Glauber dynamics of the hard-core gas on the sawtooth chain

Every site of the sawtooth chain (each base site has 2 base bonds and 2 slanted bonds; each tip site has 2 slanted bonds) has a particle (●) or none (○). A configuration's weight has a factor 0 per bond with both ends occupied, 1/5 per particle on base sites and 3 per particle on tip sites. At rate 1 each site is redrawn given the rest. Bound the generator's least nonzero decay rate Δ, for all large periodic systems whose length is a multiple of 6 cells.

All bounds and ranges are rounded outwards (lower limits down, upper ones up). The percentage width comes from the printed bounds.

Dobrushin's bound. A one-site difference between two coupled copies heals at rate 1. It spreads to a neighbour no faster than its influence, the total variation by which it changes that neighbour's law. So Δ ≥ 1 − Σ influence. Throughout, outside neighbours are treated as independent, even if shared or adjacent, which only adds cases. A site's law, as one neighbour (the partner) changes, with one row for each value of its odds:
other neighbours | odds ●:○ without the partner | P(●) if the partner is ●, ○ | influence
base site, base bond:
base ●, slanted ●● | 0:1 | 0, 0 | 0
base ○, slanted ○○ | 1:5 | 0, 1/6 | 1/6
base site, slanted bond:
base ●●, slanted ● | 0:1 | 0, 0 | 0
base ○○, slanted ○ | 1:5 | 0, 1/6 | 1/6
tip site, slanted bond:
slanted ● | 0:1 | 0, 0 | 0
slanted ○ | 3:1 | 0, 3/4 | 3/4
Here weighting base and tip sites 8:3 multiplies each term by the neighbour's weight over the site's, and 1 − max(2·1/6 + (3/4)·3/4, (16/3)·1/6) gives Δ ≥ 5/48.

Pairs. Minus the generator is a sum H of projectors hₓ = 1 − (conditional average over site x), which commute unless adjacent, so H² ≥ H + Σ{h,h′} over bonds. Also {h,h′} ≥ −c(th + h′/t) for any t > 0, with c the two sites' maximal correlation given the rest. The largest distinct values:
bond | their odds without each other | joint weights | c²
base | 1:5, 1:5 | [[0,1], [1,5]] | 1²/(1·6·1·6) = 1/36
slanted | 1:5, 3:1 | [[0,1], [15,5]] | 15²/(1·20·15·6) = 1/8
So c ≤ 1/6 on base bonds and 0.3536 on slanted bonds. Then weighting base and tip sites 19:15 multiplies each term by the neighbour's weight over the site's, and 1 − max(2·1/6 + (30/19)·0.3536, (38/15)·0.3536) gives Δ ≥ 0.104.

Clusters. A semidefinite program shares the products in H² among the bonds and the connected sets of k sites, so that each set's Σb{h,h′} + Σah is ≥ 0 for every boundary. Then Δ ≥ 1 − Σa, summed over the sets that contain a site.
k | shapes | boundary cases | Δ ≥ (each a constant) | Δ ≥ (each a depends on the neighbours) | unknowns in the latter | seconds
2 | 2 | 5 | 0.106 | 0.106 | 3 | 0.01
3 | 4 | 25 | 0.499 | 0.499 | 21 | 0.02
4 | 5 | 54 | 0.602 | 0.602 | 45 | 0.05
5 | 9 | 145 | 0.620 | 0.620 | 108 | 0.2
Without the positive products of non-neighbours, k = 5 gives 0.475.

Upper bound. Δ ≤ ⟨H²⟩/⟨H⟩ for any test function. Take Σεₓuₓ, with u = 1, 0 on ●, ○ and ε changing sign across slanted bonds only, of size 4:1 on base and tip sites. With dₓ = hₓuₓ, the ratio is 1 + 2Σ_bonds Re(ε*ε′)⟨dd′⟩/Σ_sites |ε|²⟨d²⟩. Each average lies between its extremes over all boundary conditions of a surrounding patch:
patch | ⟨d²⟩ base | ⟨d²⟩ tip | ⟨dd′⟩ base | ⟨dd′⟩ slanted | Δ ≤
7 sites (0.01 s) | 0.0096 to 0.0102 | 0.1829 to 0.1832 | 0.000384 to 0.000424 | 0.00726 to 0.00763 | 0.704
10 sites (0.02 s) | 0.01003 to 0.01006 | 0.1829 to 0.1831 | 0.000398 to 0.000419 | 0.007528 to 0.007538 | 0.689
14 sites (0.04 s) | 0.010041 to 0.010042 | 0.18298 to 0.182982 | 0.000413 to 0.000414 | 0.007531 to 0.007532 | 0.688
20 sites (0.8 s) | 0.010041 to 0.010042 | 0.182981 to 0.182982 | 0.000413 to 0.000414 | 0.007531 to 0.007532 | 0.688
Per cell, the last is 1 + (32·0.000414 − 16·0.007531)/(16·0.010042 + 0.182982). So 0.620 ≤ Δ ≤ 0.688, a width of 9.9% of the upper bound.